⁸²Ge in the f5/2–p3/2–p1/2–g9/2 shell model with pairing and quadrupole forces

⁸²Ge is modelled as four protons outside an inert ⁷⁸Ni core, in the finite basis of the orbits 0f5/2, 1p3/2, 1p1/2 and 0g9/2 at ε = 0, 1.1, 2.5 and 4 MeV. They interact only through pairing of time-reversed states, with G = 0.15 MeV (so that a J = 0 pair in one orbit gains (j + ½)G), and the force −0.07 MeV·(r₁r₂/b²)² P₂(cos θ₁₂) between distinct nucleons, for oscillator orbitals of length b. Bound the ground-state energy E, the lowest of 701 levels.

Bounds are rounded outwards (lower ones down, upper ones up). Gaps come from the printed numbers.

Some diagonal elements of the interaction V, in MeV:
f5/2–f5/2, J = 0, 2, 4: −0.77, −0.03, 0.16
f5/2–p3/2, J = 1…4: −0.21, −0.01, 0.21, −0.06
f5/2–p1/2, J = 2, 3: −0.04, 0.20
p3/2–p3/2, J = 0, 2: −0.58, 0.17
p3/2–p1/2, J = 1, 2: 0.28, 0.06
p1/2–p1/2, J = 0: −0.15
Between J = 0 pairs in f5/2, p3/2, p1/2, g9/2, V ≈ [−0.77, −0.44, −0.60, −0.58; −0.44, −0.58, −0.61, −0.47; −0.60, −0.61, −0.15, −0.34; −0.58, −0.47, −0.34, −1.26].

Average over all determinants of (f5/2)⁴. Pair counts times means of the unrounded V are 6·0.035 for f5/2–f5/2. With Σε = 0, this centroid gives E ≤ 0.21.

H is the sum over 6 pairs of V + (ε₁ + ε₂)/3, whose lowest eigenvalues are at least −1.409 (J = 0⁺), −0.123 (J = 2⁺), 0.098 (J = 4⁺) and 0.156 (J = 1⁺). So E ≥ 6·(−1.409) ≥ −8.46. By Yang's bound one pair state holds at most 4·20/(2·22) = 20/11 pairs, so filling the multiplets gives E ≥ (20/11)·(−1.409) + (46/11)·(−0.123) ≥ −3.08.

Minimizing ⟨H⟩ over two-body density matrices that obey necessary conditions gives a lower bound. Coupled to good angular momentum, the matrix has 65 entries. D, Q and G require ⟨O†O⟩ ≥ 0 for O = aa, a†a† and a†a, and T1 and T2 require ⟨O†O + OO†⟩ ≥ 0 for a†a†a† and a†a†a, in blocks labelled by the rank and parity of O. Where a row's optimum clearly violates a block not yet imposed, one is named.
conditions | blocks, largest size | E ≥ | gap | violated eigenvalue | time
D | 13, 6 | −8.450 | 539% | G(1⁺): −0.88 | 30 ms
DQ | 26, 6 | −8.450 | 539% | G(1⁺): −0.88 | 40 ms
DG | 29, 9 | −1.225 | 5.8% | T2(1/2⁻): −0.056 | 80 ms
DQG | 42, 9 | −1.225 | 5.8% | T2(1/2⁻): −0.056 | 90 ms
+T1 | 63, 16 | −1.214 | 5.0% | T2(1/2⁻): −0.036 | 0.2 s
+T2 | 88, 50 | −1.160 | 1.0% | – | 1 s
From above, Hartree–Fock (0.1 s) gives −0.182, seniority 0 (9 states, 6 ms) gives −1.014 and diagonalization in the better parity sector (365 states, 20 ms) gives −1.146. So −1.160 ≤ E ≤ −1.146 MeV, with the lower bound from the +T2 row, whose own certificate isn't printed. Gaps to that upper bound are shares of 1.356 MeV, the trial state's gain below the centroid.

In the trial state, the DQG certificate's squares make up its gap of 0.079 MeV (G 59%, D 41%). Of its 16 G blocks, these matter most. Listed, from unrounded values, are the lowest eigenvalue at the DQ optimum, the MeV lost if the block is dropped, its squares' value in the trial state, and the main transitions in its leading square.
block | eigenvalue | loss | value | transitions
(1⁺) | −0.88 | 0.25 | 0.004 | 81% g9/2→g9/2, 14% p1/2→p1/2
(3⁺) | −0.88 | 0.14 | 0.03 | 98% g9/2→g9/2

The orbits' occupations (uncertified), and the number of pairs in the fullest J = 0 state, with I the total spin:
optimum | f5/2 | p3/2 | p1/2 | g9/2 | pairs | ⟨I²⟩
DQ | 2.65 | 0.72 | 0.33 | 0.30 | 6.00 | −67.1
DQG | 3.49 | 0.41 | 0.06 | 0.04 | 1.44 | 0.0
+T1 | 3.52 | 0.38 | 0.06 | 0.04 | 1.42 | 0.0
+T2 | 3.54 | 0.37 | 0.06 | 0.03 | 1.37 | 0.01
Hartree–Fock | 3.92 | 0.07 | 0.01 | 0 | 0.64 | 5.3
seniority 0 | 3.65 | 0.26 | 0.06 | 0.03 | 1.44 | 0
diagonalization | 3.57 | 0.34 | 0.06 | 0.03 | 1.37 | 0

Neighbouring nuclei, with the same H, have these two lower bounds and upper bound:
nucleus | DQG | +T2 | E ≤
⁸⁰Zn | −1.00 | −1.00 | −0.99
⁸¹Ga | −1.21 | −1.14 | −0.52
⁸²Ge | −1.23 | −1.16 | −1.14
⁸³As | −0.97 | −0.76 | −0.01
⁸⁴Se | −0.27 | −0.18 | −0.11
Removing a proton from ⁸²Ge changes E by 0.00 to 0.64 MeV. E(⁸¹Ga) + E(⁸³As) − 2E(⁸²Ge) is between 0.38 and 1.79, so ⁸²Ge lies below its neighbours' mean.